Ground-state energy of soft matter in the plane with the contact repulsion max(0, 1 − r/1.3)³

Identical classical particles lie in the plane at mean density 1, with the pair energy v(r) = max(0, 1 − r/1.3)³. They may coincide. Bound e₀, the infimum of the energy per particle e over all periodic configurations, with any cell and any number of particles in it.

Bounds are rounded outwards (lower ones down, upper ones up) after allowing for numerical error, which can move even a round value. Unless stated otherwise, gaps come from the printed bounds.

Poisson summation gives, for any smooth and rapidly falling radial h,
e = [ĥ(0) − h(0)]/2 + ½ Σ n (v − h)(r) + ½ Σ m ĥ(k),
where n is the mean number of partners at distance r, m ≥ 0 is the Bragg intensity at |k| > 0 (1 for each reciprocal vector of a lattice), and transforms use exp(−2πik·x). The first term is Cohn and Kumar's bound if h ≤ v and ĥ ≥ 0. Numerically v̂(0) = 0.5309, and v̂ stays above −10⁻⁵ up to k = 4.

The best trial crystal from a wider scan, and four of its rivals, with each pair on a site costing v(0) = 1. Both v and e use the unrounded r, and e covers all shells, with the tail bounded.
crystal | per site | first three r (n) on other sites | v(r) | e, at most
triangular | 1 | 1.075 (6), 1.861 (6), 2.149 (6) | 0.00521, 0, 0 | 0.01564324060
square | 1 | 1 (4), 1.414 (4), 2 (4) | 0.0123, 0, 0 | 0.02458
kagome | 1 | 0.931 (4), 1.612 (4), 1.861 (6) | 0.0229, 0, 0 | 0.0459
triangular | 2 | 1.52 (12), 2.632 (12), 3.039 (12) | 0, 0, 0 | 0.501
square | 2 | 1.414 (8), 2 (8), 2.828 (8) | 0, 0, 0 | 0.501

A certificate of degree 3. With x = πr² and y = πk², the transform takes x, x², x³ times e⁻ˣ to 1 − y, 2 − 4y + y², 6 − 18y + 9y² − y³ times e⁻ʸ. So
h = (0.1912 + 0.02992x + 0.03497x² − 0.01182x³) e⁻ˣ has
ĥ = (0.22014 + 0.04296y − 0.07141y² + 0.01182y³) e⁻ʸ.
Interval arithmetic proves h ≤ v and ĥ ≥ 0. It's nearly tight at r = 1.08 (v = 0.004847, h = 0.004838) and k = 1.08 (ĥ = 7.3×10⁻⁶). With ĥ(0) = 0.22014 it gives e₀ ≥ 0.0144.

Higher degrees, verified in the same way, with the best of five widths. Gaps are relative to the upper bound. The shells (uncertified) are the first with a weight over 0.001 in the relaxed optimum, the cheapest n, m ≥ 0 that obey Poisson's formula to that degree. No configuration need have them.
degree | x/πr² | r (n) | k (m) | lower bound | gap | seconds (for that width)
3 | 1 | 1.083 (6.26) | 1.083 (6.26) | 0.01451 | 7.2% | 0.04
7 | 1 | 1.075 (6.03), 1.92 (9.31) | 1.075 (6.03), 1.92 (9.31) | 0.015528 | 0.74% | 0.06
15 | 1 | 1.075 (6), 1.862 (6.07), 2.153 (5.97) | 1.075 (6), 1.862 (6.07) | 0.01564159 | 0.011% | 0.1
27 | 1 | 1.075 (6), 1.861 (6), 2.149 (6) | 1.075 (6), 1.861 (6) | 0.01564324035 | 1.6×10⁻⁶% | 0.2
So 0.01564324035 ≤ e₀ ≤ 0.01564324060.

The gap, from unrounded values, shell by shell in the best trial state:
shell | n or m | share of gap
r = 1.075 | 6 | 4.4%
r = 1.861 | 6 | 4.6%
r = 2.149 | 6 | 4.2%
k = 1.075 | 6 | 3.5%
k = 1.861 | 6 | 4.6%
k = 2.149 | 6 | 4.2%
Farther shells supply 74.5%.

The last h also proves e₀ ≥ 0.111850628835ρ − 0.096207388485 at every density ρ.